Two-electron density-matrix bounds for doublet VH₂, (7e, 8o)

The model geometry, chosen for the doublet, is C2v, with these bond lengths in Å: each V–H 1.67. Angle: H1–V–H2 118°. H is the Coulomb Hamiltonian of 7 electrons in the 8 natural orbitals of a ²B₂ CASSCF/cc-pVDZ solution, with 9 inner orbitals (5 a₁, 2 b₁, 2 b₂) kept full. This finite model is defined by its integrals in double precision, and its lower bounds say nothing about the continuum.

Orbitals (C2v labels; main atomic weights; outer means beyond the valence shells):
1 (a₁): σ(V–H); H 1s 73%, V 4s 15%
2 (b₂): σ(V–H); H 1s 69%, V 3d 29%
3 (b₁), 4 (a₂): V 3d
5 (a₁): on V; V 4s 49%, V 3d 36%, non-valence 14%
6 (b₂): σ*(V–H); V 3d 63%, H 1s 31%
7 (a₁): σ*(V–H); V 3d 44%, V 4s 27%
8 (a₁): outer

The determinant Φ with occupations |22002100⟩ and unpaired spins up lies at −943.5244 hartree. E is H's lowest doublet eigenvalue, in millihartree (mEh) from there, and −E will be called the correlation energy. How closely does each positivity condition bound E, and what does it forbid?

Energy bounds are rounded outwards (lower ones down, upper ones up). The gaps and percentages that follow come from the printed numbers, and are rounded down where marked ≥.

⟨H⟩ is linear in the one- and two-electron density matrices (the moments), so its minimum under conditions that every state obeys is a lower bound, here certified in interval arithmetic. The minimizing moments are called the optimum. With annihilators a, occupations n = a†a and their total N, ⟨B†B⟩ ≥ 0 for any linear combination B of monomials aa (D), a†a† (Q) or a†a (G). For aaa (T1) or a†aa (T2), the three-electron terms cancel in ⟨B†B + BB†⟩ ≥ 0. With S_z = S = 1/2, the sum rules are ⟨X(N↑ − 4)⟩ = ⟨X(N↓ − 3)⟩ = ⟨XS₊⟩ = 0 for X = 1 or a†a. They fix 6 ↑↑, 12 ↑↓ and 3 ↓↓ electron pairs, and 6, 20 and 10 hole pairs. The 840 distinct moments fill blocks of these sizes.
operators | A₁ | A₂ | B₁ | B₂
D, Q, ΔS_z = 0 | 22 | 12 | 12 | 18
D, Q, ΔS_z = ±1 | 7 | 6 | 6 | 9
G, ΔS_z = 0 | 44 | 24 | 24 | 36
G, ΔS_z = ±1 | 22 | 12 | 12 | 18
T1, ΔS_z = ±1/2 | 58 | 52 | 52 | 62
T1, ΔS_z = ±3/2 | 10 | 15 | 15 | 16
T2, ΔS_z = ±1/2 | 206 | 164 | 164 | 202
T2, ΔS_z = ±3/2 | 58 | 52 | 52 | 62

Full CI (596 ²B₂ functions) gives a state Ψ with the leading weights |22111000⟩ 0.916, |21110110⟩ 0.014, |11111110⟩ 0.014, |20111200⟩ 0.014, |21111100⟩ 0.0096, |11111101⟩ 0.0028 and occupations 1.963, 1.916, 0.995, 0.995, 0.979, 0.087, 0.053, 0.012. Φ has little weight in it, so the correlation energy here includes a change of configuration. Another doublet lies only about 18 mEh higher, so an optimum may resemble a mixture of states more than Ψ. Ψ proves E ≤ −448.005 and is numerically exact, so a lower bound's gap to that is its own slack. Among cheaper upper bounds, CISD (69 functions) gives −394, CISDT (244 functions) gives −434.9 and CISDTQ (468 functions) gives −447.19, with excitations counted by orbital occupations.

In the ladder, Pauli caps each spin orbital at one electron. An eigenvalue is the least value of a condition's mean square over B with coefficients of norm 1, and the last column has those below −10⁻⁵ of the next two conditions, at each optimum.
conditions | E ≥ | gap | gap over −E | seconds | eigenvalues
D | −2259 | 1810.995 | 404% | 0.5 | Q −2.1, G −7.8
D+Pauli | −2176 | 1727.995 | 386% | 0.6 | Q −0.99, G −4.0
DQ | −1211 | 762.995 | 170% | 0.7 | G −2.5, T1 −0.50
DG | −472.0 | 23.995 | 5.4% | 0.9 | Q −0.042, T1 −0.049
DQG | −468.3 | 20.295 | 4.5% | 1 | T1 −0.032, T2 −0.045
DQG+T1 | −457.40 | 9.395 | 2.1% | 2.2 | T2 −0.013
DQG+T2 | −449.031 | 1.026 | 0.23% | 11 | T1 −0.00057
DQG+T1+T2 | −449.000 | 0.995 | 0.22% | 9.3 | –

D alone lets orbital 2 [σ(V–H)] hold 3.04 electrons, and Pauli closes 4.6% of the D gap.

The D+Pauli optimum violates Q, for example on orbitals 3, 4 [V 3d]. For B = a†₃↑a†₄↑, B†B = (1−n₃↑)(1−n₄↑) = 1 − n₃↑ − n₄↑ + n₃↑n₄↑ has the mean 0.007 in Ψ, but −0.920 in that optimum. In all, Q closes 56% of the D+Pauli gap. Imposing this inequality alone gives E ≥ −2131, or 4.7% of the gain from Q. All of Q on these 2 orbitals gives E ≥ −2123, or 5.5% of that gain.

The DQ optimum violates G, for example on orbitals 2 [σ(V–H)] and 3 [V 3d]. For B = a†₃↑a₂↓, B†B = n₂↓(1−n₃↑) = n₂↓ − n₂↓n₃↑ has the mean 0.073 in Ψ, but −0.649 in that optimum. In all, G closes 97% of the DQ gap. Imposing this inequality alone gives E ≥ −1209, or 0.3% of the gain from G. All of G on these 2 orbitals gives E ≥ −1207, or 0.5% of that gain.

The DG optimum violates Q, for example on orbitals 2 [σ(V–H)], 3, 4 [V 3d] and 5 [on V]. Take B₁ = a†₂↑a†₃↑ and B₂ = a†₄↑a†₅↑.
rounded mean of | Ψ | DG
B₁†B₁ = (1−n₂↑)(1−n₃↑) = 1 − n₂↑ − n₃↑ + n₂↑n₃↑ | 0.003 | 0.025
B₂†B₂ = (1−n₄↑)(1−n₅↑) = 1 − n₄↑ − n₅↑ + n₄↑n₅↑ | 0.011 | 0.014
B₁†B₂ = a₃↑a₂↑a†₄↑a†₅↑ = a†₄↑a†₅↑a₃↑a₂↑ | 0.001 | −0.034
In the last column the cross term's size exceeds the Cauchy–Schwarz limit √(0.025×0.014) = 0.019. For B = B₁ + B₂, ⟨B†B⟩ = 0.025 + 0.014 − 2×0.034 = −0.029, against 0.016 in Ψ. In all, Q closes 15% of the DG gap. Imposing this 2×2 block alone gains next to nothing. All of Q on these 4 orbitals gains next to nothing.

The DQG optimum violates T1, for example on orbitals 1 [σ(V–H)], 5 [on V] and 7 [σ*(V–H)]. Take B₁ = a₅↓a₅↑a₁↓ and B₂ = a₇↑a₅↓a₁↓ (braces are anticommutators).
rounded mean of | Ψ | DQG
{B₁†, B₁} = n₁↓n₅↑n₅↓ + (1−n₁↓)(1−n₅↑)(1−n₅↓) = 1 − n₁↓ − n₅↑ − n₅↓ + n₁↓n₅↑ + n₁↓n₅↓ + n₅↑n₅↓ | 0.005 | 0.047
{B₂†, B₂} = n₁↓n₅↓n₇↑ + (1−n₁↓)(1−n₅↓)(1−n₇↑) | 0.009 | 0.011
{B₁†, B₂} = −[n₁↓n₅↓ − (1−n₁↓)(1−n₅↓)]a†₅↑a₇↑ = (1 − n₁↓ − n₅↓)a†₅↑a₇↑ | 0.002 | 0.040
In the last column the cross term's size exceeds the Cauchy–Schwarz limit √(0.047×0.011) = 0.023. For B = B₁ − B₂, ⟨B†B + BB†⟩ = 0.047 + 0.011 − 2×0.040 = −0.022, against 0.010 in Ψ. In all, T1 closes 54% of the DQG gap. Imposing this 2×2 block alone gives E ≥ −468.1, or 1.8% of the gain from T1. All of T1 on these 3 orbitals gives E ≥ −467.44, or 7.9% of that gain.

The DQG optimum violates T2, for example on orbitals 5 [on V] and 6, 7 [σ*(V–H)]. Take B₁ = a†₆↑a₅↓a₅↑ and B₂ = a†₆↑a₇↓a₅↑.
rounded mean of | Ψ | DQG
{B₁†, B₁} = n₅↑n₅↓(1−n₆↑) + (1−n₅↑)(1−n₅↓)n₆↑ = n₆↑ + n₅↑n₅↓ − n₅↑n₆↑ − n₅↓n₆↑ | 0.014 | 0.043
{B₂†, B₂} = n₅↑(1−n₆↑)n₇↓ + (1−n₅↑)n₆↑(1−n₇↓) | 0.027 | 0.013
{B₁†, B₂} = [n₅↑(1−n₆↑) − (1−n₅↑)n₆↑]a†₅↓a₇↓ = (n₅↑ − n₆↑)a†₅↓a₇↓ | −0.008 | −0.036
In the last column the cross term's size exceeds the Cauchy–Schwarz limit √(0.043×0.013) = 0.024. For B = B₁ + B₂, ⟨B†B + BB†⟩ = 0.043 + 0.013 − 2×0.036 = −0.016, against 0.025 in Ψ. In all, T2 closes 95% of the DQG gap. Imposing this 2×2 block alone gains next to nothing. All of T2 on these 3 orbitals gives E ≥ −467.70, or 3.1% of the gain from T2.

The DQG+T1 optimum violates T2, for example on orbitals 6, 7 [σ*(V–H)] and 8 [outer]. Take B₁ = a†₈↓a₇↑a₆↑, B₂ = a†₇↓a₈↑a₆↑, B₃ = a†₇↓a₇↑a₆↑ and B₄ = a†₈↓a₈↑a₆↑.
rounded mean of | Ψ | DQG+T1
{B₁†, B₁} = n₆↑n₇↑(1−n₈↓) + (1−n₆↑)(1−n₇↑)n₈↓ = n₈↓ + n₆↑n₇↑ − n₆↑n₈↓ − n₇↑n₈↓ | 0.0069 | 0.0116
{B₂†, B₂} = n₆↑(1−n₇↓)n₈↑ + (1−n₆↑)n₇↓(1−n₈↑) | 0.0114 | 0.0112
{B₃†, B₃} = n₆↑n₇↑(1−n₇↓) + (1−n₆↑)(1−n₇↑)n₇↓ | 0.0091 | 0.0102
{B₄†, B₄} = n₆↑n₈↑(1−n₈↓) + (1−n₆↑)(1−n₈↑)n₈↓ | 0.0039 | 0.0031
{B₁†, B₂} = −[n₆↑ + (1−n₆↑)]a†₇↑a†₇↓a₈↓a₈↑ = −a†₇↑a†₇↓a₈↓a₈↑ | −0.0014 | −0.0036
{B₁†, B₃} = −[n₆↑n₇↑ − (1−n₆↑)(1−n₇↑)]a†₇↓a₈↓ = (1 − n₆↑ − n₇↑)a†₇↓a₈↓ | 0.0016 | 0.0011
{B₁†, B₄} = [n₆↑(1−n₈↓) − (1−n₆↑)n₈↓]a†₇↑a₈↑ = (n₆↑ − n₈↓)a†₇↑a₈↑ | 0.0026 | 0.0048
{B₂†, B₃} = [n₆↑(1−n₇↓) − (1−n₆↑)n₇↓]a†₈↑a₇↑ = (n₆↑ − n₇↓)a†₈↑a₇↑ | 0.0036 | 0.0051
{B₂†, B₄} = −[n₆↑n₈↑ − (1−n₆↑)(1−n₈↑)]a†₈↓a₇↓ = (1 − n₆↑ − n₈↑)a†₈↓a₇↓ | 0.0008 | 0.0013
{B₃†, B₄} = [n₆↑ + (1−n₆↑)]a†₇↑a†₈↓a₈↑a₇↓ = a†₇↑a†₈↓a₈↑a₇↓ | −0.0009 | −0.0024
For B = B₁ + B₂ − B₃ − 2B₄, the last column gives ⟨B†B + BB†⟩ = 0.0116 + 0.0112 + 0.0102 + 4×0.0031 − 2×0.0036 − 2×0.0011 − 4×0.0048 − 2×0.0051 − 4×0.0013 − 4×0.0024 = −0.0082, against 0.0126 in Ψ. In all, T2 closes 89% of the DQG+T1 gap. Imposing this 4×4 block alone gives E ≥ −457.38, or 0.2% of the gain from T2. All of T2 on these 3 orbitals gives E ≥ −457.31, or 1.1% of that gain.

The optima's moments, here and above, are uncertified. In this selection, n with no arrow counts both spins, and S is an orbital's spin.
rounded mean of | Ψ | DQG+T1+T2 | DQG+T1 | DQG | DQ
n₁ | 1.963 | 1.961 | 1.950 | 1.947 | 0.975
n₂ | 1.916 | 1.913 | 1.899 | 1.896 | 0.934
n₃ | 0.995 | 0.995 | 0.991 | 1.000 | 0.997
n₄ | 0.995 | 0.988 | 0.951 | 0.919 | 0.993
n₅ | 0.979 | 0.981 | 1.019 | 1.001 | 0.990
n₆ | 0.087 | 0.090 | 0.102 | 0.111 | 0.619
n₇ | 0.053 | 0.058 | 0.071 | 0.100 | 0.913
n₈ | 0.012 | 0.013 | 0.017 | 0.027 | 0.579
a†₆↑a†₆↓a₂↓a₂↑ | −0.112 | −0.113 | −0.116 | −0.130 | −0.047
a†₇↑a†₇↓a₁↓a₁↑ | −0.048 | −0.050 | −0.056 | −0.062 | −0.012
a†₇↑a†₇↓a₂↓a₂↑ | −0.043 | −0.044 | −0.045 | −0.064 | 0.084
S₄·S₅ | −0.619 | −0.611 | −0.575 | −0.531 | −0.239
S₃·S₅ | −0.306 | −0.301 | −0.285 | −0.298 | 0.022

So −449.000 ≤ E ≤ −448.005. CISD provably holds at least 394/468.3 ≥ 84.1% of the correlation energy by DQG, and 394/449.000 ≥ 87.7% by DQG+T1+T2.